Two-electron density-matrix bounds for methyl vinyl ketone (C₄H₆O), (10e, 10o)

The model geometry is Cs, with these bond lengths in Å: C1–C2 1.33; C2–C3 1.48; C3–C4 1.51; C3–O 1.21; C1–H1 1.08; C1–H2 1.08; C2–H3 1.08; C4–H4 1.09; C4–H5, C4–H6 1.09. Angles: C3–C2–C1 121°, C4–C3–C2 114°, O–C3–C2 123°, H3–C2–C1 122°, H1–C1–C2 120°, H2–C1–C2 123°, H4–C4–C3 110°, H5–C4–C3 110°. Dihedrals: H5–C4–C3–C2 59°, C4–C3–C2–C1 180°, O–C3–C2–C1 0°, C3–C2–C1–H1 0°, H2–C1–C2–C3 180°, H4–C4–C3–C2 180°, H3–C2–C1–H1 180°. H is the Coulomb Hamiltonian of 10 electrons in the 10 natural orbitals of a ¹A′ CASSCF/cc-pVDZ solution, with 14 inner orbitals (13 a′, 1 a″) kept full. This finite model is defined by its integrals in double precision, and its lower bounds say nothing about the continuum.

Orbitals (Cs labels; main atomic weights):
1 (a′): σ(C1–C2); C2 2p 29%, C1 2s 25%, C1 2p 21%
2 (a′): σ(C4–H4); C4 2p 43%, H4 1s 40%
3 (a′): σ(C1–H1); C1 2p 52%, H1 1s 33%
4 (a″): π(C–C, C–O); C2 2p 28%, O 2p 26%, C3 2p 26%
5 (a″): π(C1–C2, C3–O); O 2p 39%, C1 2p 27%, C2 2p 23%
6 (a″): π*(C1–C2, C3–O); C1 2p 34%, C3 2p 27%, O 2p 21%
7 (a″): π*(C–C, C–O); C2 2p 32%, C3 2p 32%, C1 2p 20%
8 (a′): σ*(C1–C2, C1–H1); H1 1s 40%, C1 2s 32%
9 (a′): σ*(C4–H4); H4 1s 49%, C4 2p 27%
10 (a′): σ*(C1–C2); C1 2p 35%, C2 2p 20%, C2 2s 17%

The determinant Φ with occupations |2222200000⟩ lies at −229.8209 hartree. E is H's lowest singlet eigenvalue, in millihartree (mEh) from there, and −E will be called the correlation energy. How closely does each positivity condition bound E, and what does it forbid?

Energy bounds are rounded outwards (lower ones down, upper ones up). The gaps and percentages that follow come from the printed numbers, and are rounded down where marked ≥.

⟨H⟩ is linear in the one- and two-electron density matrices (the moments), so its minimum under conditions that every state obeys is a lower bound, here certified in interval arithmetic. The minimizing moments are called the optimum. With annihilators a, occupations n = a†a and their total N, ⟨B†B⟩ ≥ 0 for any linear combination B of monomials aa (D), a†a† (Q) or a†a (G). For aaa (T1) or a†aa (T2), the three-electron terms cancel in ⟨B†B + BB†⟩ ≥ 0. The moments are spin-invariant, and obey the sum rules ⟨X(N − 10)⟩ = ⟨XS_z⟩ = 0 for X = 1 or a†a. So the 10 electrons form 15 singlet and 30 triplet pairs, as do the 10 holes. The 1,358 distinct moments fill blocks of these sizes.
operators | A′ | A″
D, Q, spin 0 | 31 | 24
D, Q, spin 1 | 21 | 24
G, spin 0 | 52 | 48
G, spin 1 | 52 | 48
T1, spin 1/2 | 166 | 164
T1, spin 3/2 | 56 | 64
T2, spin 1/2 | 504 | 496
T2, spin 3/2 | 222 | 228

H couples Φ by V = 151 mEh to a function with occupations |2221111000⟩ that lies Δ = 1208 above it, so those two alone reach about Δ/2 − √(V² + Δ²/4) = −19. Full CI (9,772 ¹A′ functions) gives a state Ψ with the leading weights |2222200000⟩ 0.905, |2221111000⟩ 0.028, |2222020000⟩ 0.017, |2220220000⟩ 0.0078, |2022200020⟩ 0.0056, |2222002000⟩ 0.0052 and occupations 1.984, 1.982, 1.980, 1.940, 1.916, 0.089, 0.055, 0.019, 0.018, 0.016. Ψ proves E ≤ −124.1401 and is numerically exact, so a lower bound's gap to that is its own slack. Among cheaper upper bounds, CISD (183 functions) gives −115.8, CISDT (1,035 functions) gives −116.2 and CISDTQ (3,333 functions) gives −123.90.

In the ladder, Pauli caps each spin orbital at one electron. An eigenvalue is the least value of a condition's mean square over B with coefficients of norm 1, and the last column has those below −10⁻⁵ of the next two conditions, at each optimum.
conditions | E ≥ | gap | gap over −E | seconds | eigenvalues
D | −7844 | 7719.8599 | 6219% | 0.6 | Q −4.0, G −20
D+Pauli | −5214 | 5089.8599 | 4100% | 0.8 | Q −1.0, G −7.1
DQ | −1724 | 1599.8599 | 1289% | 0.8 | G −4.0, T1 −0.50
DG | −134.58 | 10.4399 | 8.4% | 1.0 | Q −0.031, T1 −0.030
DQG | −131.80 | 7.6599 | 6.2% | 1.1 | T1 −0.0062, T2 −0.013
DQG+T1 | −126.080 | 1.9399 | 1.6% | 4.4 | T2 −0.0039
DQG+T2 | −124.3227 | 0.1826 | 0.15% | 46 | T1 −0.00001
DQG+T1+T2 | −124.3214 | 0.1813 | 0.15% | 48 | –

D alone lets orbital 2 [σ(C4–H4)] hold 4.95 electrons, and Pauli closes 34% of the D gap.

The D+Pauli optimum violates Q, for example on orbitals 1 [σ(C1–C2)] and 3 [σ(C1–H1)]. For B = a†₁↑a†₃↑, B†B = (1−n₁↑)(1−n₃↑) = 1 − n₁↑ − n₃↑ + n₁↑n₃↑ has the rounded mean 0.000 in Ψ, but −0.869 in that optimum. In all, Q closes 69% of the D+Pauli gap. Imposing this inequality alone gives E ≥ −5005, or 6.0% of the gain from Q. All of Q on these 2 orbitals gives E ≥ −4721, or 14% of that gain.

The DQ optimum violates G, for example on orbitals 1 [σ(C1–C2)] and 9 [σ*(C4–H4)]. For B = a†₁↑a₉↓, B†B = (1−n₁↑)n₉↓ = n₉↓ − n₁↑n₉↓ has the mean 0.001 in Ψ, but −1.110 in that optimum. In all, G closes 99.5% of the DQ gap. Imposing this inequality alone gains next to nothing. All of G on these 2 orbitals gains next to nothing.

The DG optimum violates Q, for example on orbitals 2 [σ(C4–H4)], 5 [π(C1–C2, C3–O)] and 6 [π*(C1–C2, C3–O)]. Take B₁ = a†₆↑a†₆↓, B₂ = a†₅↑a†₅↓ and B₃ = a†₂↑a†₂↓.
rounded mean of | Ψ | DG
B₁†B₁ = (1−n₆↑)(1−n₆↓) = 1 − n₆↑ − n₆↓ + n₆↑n₆↓ | 0.938 | 0.936
B₂†B₂ = (1−n₅↑)(1−n₅↓) = 1 − n₅↑ − n₅↓ + n₅↑n₅↓ | 0.024 | 0.030
B₃†B₃ = (1−n₂↑)(1−n₂↓) = 1 − n₂↑ − n₂↓ + n₂↑n₂↓ | 0.008 | 0.007
B₁†B₂ = a₆↓a₆↑a†₅↑a†₅↓ = a†₅↑a†₅↓a₆↓a₆↑ | −0.131 | −0.158
B₁†B₃ = a₆↓a₆↑a†₂↑a†₂↓ = a†₂↑a†₂↓a₆↓a₆↑ | −0.001 | −0.018
B₂†B₃ = a₅↓a₅↑a†₂↑a†₂↓ = a†₂↑a†₂↓a₅↓a₅↑ | 0.000 | −0.010
For B = B₁ + 4B₂ + 4B₃, the last column gives ⟨B†B⟩ = 0.936 + 16×0.030 + 16×0.007 − 8×0.158 − 8×0.018 − 32×0.010 = −0.200, against 0.394 in Ψ. In all, Q closes 27% of the DG gap. Imposing this 3×3 block alone gains next to nothing. All of Q on these 3 orbitals gains next to nothing.

The DQG optimum violates T1, for example on orbitals 4 [π(C–C, C–O)], 6 [π*(C1–C2, C3–O)] and 7 [π*(C–C, C–O)]. For B = a₇↑a₆↑a₄↑ (braces are anticommutators), {B†, B} = n₄↑n₆↑n₇↑ + (1−n₄↑)(1−n₆↑)(1−n₇↑) = 1 − n₄↑ − n₆↑ − n₇↑ + n₄↑n₆↑ + n₄↑n₇↑ + n₆↑n₇↑ has the mean 0.0005 in Ψ, but −0.0018 in that optimum. In all, T1 closes 75% of the DQG gap. Imposing this inequality alone gives E ≥ −131.75, or 0.9% of the gain from T1. All of T1 on these 3 orbitals gives E ≥ −131.75, or 0.9% of that gain.

The DQG optimum violates T2, for example on orbitals 4 [π(C–C, C–O)], 5 [π(C1–C2, C3–O)], 6 [π*(C1–C2, C3–O)] and 7 [π*(C–C, C–O)]. Take B₁ = a†₄↓a₇↑a₅↑ and B₂ = a†₄↓a₆↑a₄↑.
rounded mean of | Ψ | DQG
{B₁†, B₁} = (1−n₄↓)n₅↑n₇↑ + n₄↓(1−n₅↑)(1−n₇↑) = n₄↓ − n₄↓n₅↑ − n₄↓n₇↑ + n₅↑n₇↑ | 0.0241 | 0.0330
{B₂†, B₂} = n₄↑(1−n₄↓)n₆↑ + (1−n₄↑)n₄↓(1−n₆↑) | 0.0130 | 0.0058
{B₁†, B₂} = [(1−n₄↓) + n₄↓]a†₅↑a†₇↑a₆↑a₄↑ = a†₅↑a†₇↑a₆↑a₄↑ | −0.0160 | −0.0158
In the last column the cross term's size exceeds the Cauchy–Schwarz limit √(0.0330×0.0058) = 0.0138. For B = B₁ + 2B₂, ⟨B†B + BB†⟩ = 0.0330 + 4×0.0058 − 4×0.0158 = −0.0070, against 0.0121 in Ψ. In all, T2 closes 98% of the DQG gap. Imposing this 2×2 block alone gives E ≥ −131.78, or 0.3% of the gain from T2. All of T2 on these 4 orbitals gives E ≥ −130.90, or 12% of that gain.

The DQG+T1 optimum violates T2, for example on orbitals 4 [π(C–C, C–O)], 5 [π(C1–C2, C3–O)], 6 [π*(C1–C2, C3–O)] and 7 [π*(C–C, C–O)]. Take B₁ = a†₇↓a₇↑a₄↑, B₂ = a†₆↓a₇↑a₄↑, B₃ = a†₅↓a₅↑a₄↑ and B₄ = a†₄↓a₅↑a₄↑.
rounded mean of | Ψ | DQG+T1
{B₁†, B₁} = n₄↑n₇↑(1−n₇↓) + (1−n₄↑)(1−n₇↑)n₇↓ = n₇↓ + n₄↑n₇↑ − n₄↑n₇↓ − n₇↑n₇↓ | 0.01836 | 0.01903
{B₂†, B₂} = n₄↑(1−n₆↓)n₇↑ + (1−n₄↑)n₆↓(1−n₇↑) | 0.01514 | 0.01386
{B₃†, B₃} = n₄↑n₅↑(1−n₅↓) + (1−n₄↑)(1−n₅↑)n₅↓ | 0.00364 | 0.00375
{B₄†, B₄} = n₄↑(1−n₄↓)n₅↑ + (1−n₄↑)n₄↓(1−n₅↑) | 0.00293 | 0.00329
{B₁†, B₂} = −[n₄↑n₇↑ − (1−n₄↑)(1−n₇↑)]a†₆↓a₇↓ = (1 − n₄↑ − n₇↑)a†₆↓a₇↓ | −0.00004 | 0.00006
{B₁†, B₃} = [n₄↑ + (1−n₄↑)]a†₅↓a†₇↑a₇↓a₅↑ = a†₅↓a†₇↑a₇↓a₅↑ | −0.00372 | −0.00485
{B₁†, B₄} = [n₄↑ + (1−n₄↑)]a†₄↓a†₇↑a₇↓a₅↑ = a†₄↓a†₇↑a₇↓a₅↑ | −0.00082 | −0.00086
{B₂†, B₃} = [n₄↑ + (1−n₄↑)]a†₅↓a†₇↑a₆↓a₅↑ = a†₅↓a†₇↑a₆↓a₅↑ | −0.00090 | −0.00080
{B₂†, B₄} = [n₄↑ + (1−n₄↑)]a†₄↓a†₇↑a₆↓a₅↑ = a†₄↓a†₇↑a₆↓a₅↑ | −0.00341 | −0.00420
{B₃†, B₄} = −[n₄↑n₅↑ − (1−n₄↑)(1−n₅↑)]a†₄↓a₅↓ = (1 − n₄↑ − n₅↑)a†₄↓a₅↓ | 0.00268 | 0.00281
For B = B₁ − B₂ + 4B₃ − 4B₄, the last column gives ⟨B†B + BB†⟩ = 0.01903 + 0.01386 + 16×0.00375 + 16×0.00329 − 2×0.00006 − 8×0.00485 + 8×0.00086 + 8×0.00080 − 8×0.00420 − 32×0.00281 = −0.00363, against 0.00966 in Ψ. In all, T2 closes 91% of the DQG+T1 gap. Imposing this 4×4 block alone gives E ≥ −126.072, or 0.5% of the gain from T2. All of T2 on these 4 orbitals gives E ≥ −125.989, or 5.2% of that gain.

The optima's moments, here and above, are uncertified. In this selection, n with no arrow counts both spins, and S is an orbital's spin.
rounded mean of | Ψ | DQG+T1+T2 | DQG+T1 | DQG | DQ
n₁ | 1.984 | 1.984 | 1.984 | 1.981 | 1.000
n₂ | 1.982 | 1.982 | 1.982 | 1.982 | 1.000
n₃ | 1.980 | 1.980 | 1.978 | 1.979 | 1.000
n₄ | 1.940 | 1.940 | 1.940 | 1.937 | 1.000
n₅ | 1.916 | 1.916 | 1.914 | 1.905 | 1.000
n₆ | 0.089 | 0.090 | 0.094 | 0.100 | 1.000
n₇ | 0.055 | 0.055 | 0.055 | 0.058 | 1.000
n₈ | 0.019 | 0.019 | 0.019 | 0.021 | 1.000
n₉ | 0.018 | 0.018 | 0.018 | 0.018 | 1.000
n₁₀ | 0.016 | 0.017 | 0.017 | 0.018 | 1.000
a†₆↑a†₆↓a₅↓a₅↑ | −0.131 | −0.131 | −0.135 | −0.151 | −0.039
a†₆↑a†₆↓a₄↓a₄↑ | −0.088 | −0.088 | −0.086 | −0.086 | −0.175
a†₉↑a†₉↓a₂↓a₂↑ | −0.078 | −0.078 | −0.078 | −0.079 | −0.027
S₆·S₇ | −0.021 | −0.021 | −0.020 | −0.017 | 0.592
S₄·S₅ | −0.021 | −0.021 | −0.020 | −0.015 | −0.008

So −124.3214 ≤ E ≤ −124.1401. CISD provably holds at least 115.8/131.80 ≥ 87.8% of the correlation energy by DQG, and 115.8/124.3214 ≥ 93.1% by DQG+T1+T2.